Free energy of the Ising antiferromagnet on the medial martini lattice

The infinite medial martini lattice has sites A to F in each cell (x,y). The bonds are A–B, A–C, A–E(1,−1), A–F(0,−1), B–C, B–D, B–E, C–D, C–F, D–E, D–F, E–F(−1,0) and their translates, where a bare letter means cell 0. Each site has a spin + or −, and δᵢⱼ is 1 for equal spins and 0 otherwise. The Boltzmann weight has a factor (2/3)^δᵢⱼ for each bond. Up to a shift of the energy's zero, that is H = −ΣJσᵢσⱼ with βJ = −0.203. Z sums these weights on a box of N sites with free boundaries. Bound p = lim (ln Z)/N, which is −βf per site.

Bounds are rounded outwards (lower ones down, upper ones up). Gaps and percentages come from the printed numbers.

The best product state found is uniform. By Gibbs–Bogoliubov, p is at least any state's entropy plus its mean log weight, here ln 2 + ln(2/3), so p ≥ 0.2876.

Order the sites by y, then x, then letter, and write the weight as a product of one factor W per site, which depends on that site and on a few earlier ones, its shield. Summing over the last site turns its W into a number R(shield), and so on backwards, so each site multiplies Z by between min R and max R. Moving a positive factor from some sites in one W to their translates in another leaves p unchanged, and can make R more even. Each site is numbered 0, and its shield 1, 2, … is the first k of its list, but always includes those before the semicolon, with which it interacts.
A: E(1,−1), F(0,−1); F(−1,0), E(2,−1), F(1,−1), E(3,−1), F(2,−1), E(−1,0)
B: A; F(−1,0), E(2,−1), F(1,−1), E(−1,0), F(−2,0), E(3,−1), F(2,−1)
C: B, A; F(−1,0), E(2,−1), F(1,−1), E(3,−1), F(2,−1), E(−1,0)
D: C, B; F(−1,0), E(2,−1), F(1,−1), E(3,−1), F(2,−1), E(−1,0)
E: D, B, F(−1,0); E(−1,0), F(−2,0), C, E(−2,0), F(−3,0)
F: D, C; E(2,−1), F(1,−1), E(3,−1), F(2,−1), E, F(−1,0)
Shield states are listed up to reversing all spins.

With nothing moved, only the sites that interact with site 0 matter.
A: W = (2/3)^(δ₀₁ + δ₀₂), so R(++) = 4/9 + 1 = 13/9, R(+−) = 2×2/3 = 4/3.
B: W = (2/3)^δ₀₁, and R = 2/3 + 1 = 5/3 always.
C: W = (2/3)^(δ₀₁ + δ₀₂), so R(++) = 4/9 + 1 = 13/9, R(+−) = 2×2/3 = 4/3.
D: W = (2/3)^(δ₀₁ + δ₀₂), so R(++) = 4/9 + 1 = 13/9, R(+−) = 2×2/3 = 4/3.
E: W = (2/3)^(δ₀₁ + δ₀₂ + δ₀₃), so R(+++) = 8/27 + 1 = 35/27, R(++−) = R(+−+) = R(+−−) = 4/9 + 2/3 = 10/9.
F: W = (2/3)^(δ₀₁ + δ₀₂), so R(++) = 4/9 + 1 = 13/9, R(+−) = 2×2/3 = 4/3.
Hence 4/3 × 5/3 × 4/3 × 4/3 × 10/9 × 4/3 ≤ e^(6p) ≤ 13/9 × 5/3 × 13/9 × 13/9 × 35/27 × 13/9, and 0.294 ≤ p ≤ 0.374.

At k = 1, move factors from 1,2 of A to 0,3 of E; 1,2 of C to 0,1 of B; 1,2 of D to 0,1 of C; 1,2 of E to 0,2 of D and 1,2 of F to 0,1 of D.
A: W = (2/3)^(δ₀₁ + δ₀₂) · (12/13)^δ₁₂, and R = 16/39 + 12/13 = 4/3 always.
B: W = (2/3)^δ₀₁ · (14/13)^δ₀₁, and R = 28/39 + 1 = 67/39 always.
C: W = (2/3)^(δ₀₁ + δ₀₂) · (13/14)^δ₁₂ · (18/17)^δ₀₁, so R(++) = 52/119 + 13/14 = 325/238, R(+−) = 12/17 + 2/3 = 70/51.
D: W = (2/3)^(δ₀₁ + δ₀₂) · (17/18)^δ₁₂ · (15/14)^δ₀₂ · (13/12)^δ₀₁, so R(++) = 0.4872 + 0.9444 ≈ 1.432, R(+−) = 0.7222 + 0.7143 ≈ 1.437.
E: W = (2/3)^(δ₀₁ + δ₀₂ + δ₀₃) · (13/12)^δ₀₃ · (14/15)^δ₁₂, so R(+++) = 0.300 + 0.933 = 1.233, R(++−) = 0.415 + 0.674 = 1.089, R(+−+) = R(+−−) = 0.481 + 0.667 = 1.148.
F: W = (2/3)^(δ₀₁ + δ₀₂) · (12/13)^δ₁₂, and R = 16/39 + 12/13 = 4/3 always.
Hence, rounding outwards, 4/3 × 67/39 × 325/238 × 1.431 × 1.088 × 4/3 ≤ e^(6p) ≤ 4/3 × 67/39 × 70/51 × 1.437 × 1.233 × 4/3, and 0.311 ≤ p ≤ 0.335.

At k = 2, move factors from 1,2 of A to 0,3 of E; 1,2 of C to 0,1 of B; 1,2 of D to 0,1 of C; 2,3 of E to 0,2 of B; 1,2 of E to 0,2 of D and 1,2 of F to 0,1 of D.
A: W = (2/3)^(δ₀₁ + δ₀₂) · (12/13)^δ₁₂, and R = 16/39 + 12/13 = 4/3 always.
B: W = (2/3)^δ₀₁ · (15/14)^δ₀₁ · (16/15)^δ₀₂, so R(++) = 16/21 + 1 = 37/21, R(+−) = 5/7 + 16/15 = 187/105.
C: W = (2/3)^(δ₀₁ + δ₀₂) · (14/15)^δ₁₂ · (19/18)^δ₀₁, so R(++) = 0.438 + 0.933 = 1.371, R(+−) = 0.7037 + 0.6667 ≈ 1.370.
D: W = (2/3)^(δ₀₁ + δ₀₂) · (18/19)^δ₁₂ · (13/12)^(δ₀₁ + δ₀₂), so R(++) = 169/342 + 18/19 = 493/342, R(+−) = 2×13/18 = 13/9.
E: W = (2/3)^(δ₀₁ + δ₀₂ + δ₀₃) · (13/12)^(δ₀₃ − δ₁₂) · (15/16)^δ₂₃, so R(+++) = 5/18 + 45/52 = 535/468, R(++−) = 16/39 + 2/3 = 14/13, R(+−+) = 13/27 + 2/3 = 31/27, R(+−−) = 5/8 + 65/144 = 155/144.
F: W = (2/3)^(δ₀₁ + δ₀₂) · (12/13)^δ₁₂, and R = 16/39 + 12/13 = 4/3 always.
Hence, rounding outwards, 4/3 × 37/21 × 1.370 × 493/342 × 155/144 × 4/3 ≤ e^(6p) ≤ 4/3 × 187/105 × 1.372 × 13/9 × 31/27 × 4/3, and 0.315 ≤ p ≤ 0.330.

Next, arbitrary moved factors are optimized for each side separately, the lower one by a local search. The upper bound is then the Markov entropy decomposition, which replaces the entropy per site by that of a site given its shield. Gaps are relative to Δ = p − 0.2877, the gain over uniformly random states, which is 0.0347 at the midpoint of the best bounds.
k | shield states | p ≥ | p ≤ | gap/Δ | time
1 | 13 | 0.3179 | 0.3269 | 26% | 0.09 s
2 | 14 | 0.3179 | 0.3269 | 26% | 0.09 s
3 | 24 | 0.32235 | 0.32255 | 0.58% | 0.1 s
4 | 48 | 0.322429 | 0.322468 | 0.11% | 0.1 s
6 | 192 | 0.32244802 | 0.32244898 | 0.0028% | 0.2 s
8 | 768 | 0.32244840 | 0.32244858 | 0.00052% | 0.6 s

The Bethe approximation, 0.3285, lies 17% of Δ above the best upper bound. At k = 6, the upper bound is 0.374 with nothing moved, no better with one-site factors, 0.32244903 with pairs, no better with triples and 0.32244898 with four-site factors, as with all factors.

The local distribution that attains the k = 8 upper bound has, uncertified, ⟨δᵢⱼ⟩ = 0.421, against 0.500 in the product state. With the weight (2/3)^(δᵢⱼ) changed to w^(δᵢⱼ), the bounds on p are these.
w | product state ≥ | k = 6 ≥ | k = 6 ≤
1/3 | −0.402 | −0.210765 | −0.210709
1/2 | −0.001 | 0.090555 | 0.090568
3/5 | 0.182 | 0.2352038 | 0.2352070
2/3 | 0.287 | 0.32244802 | 0.32244898
3/4 | 0.405 | 0.42382887 | 0.42382902
4/5 | 0.470 | 0.48134970 | 0.48134974
7/8 | 0.559 | 0.56383238 | 0.56383239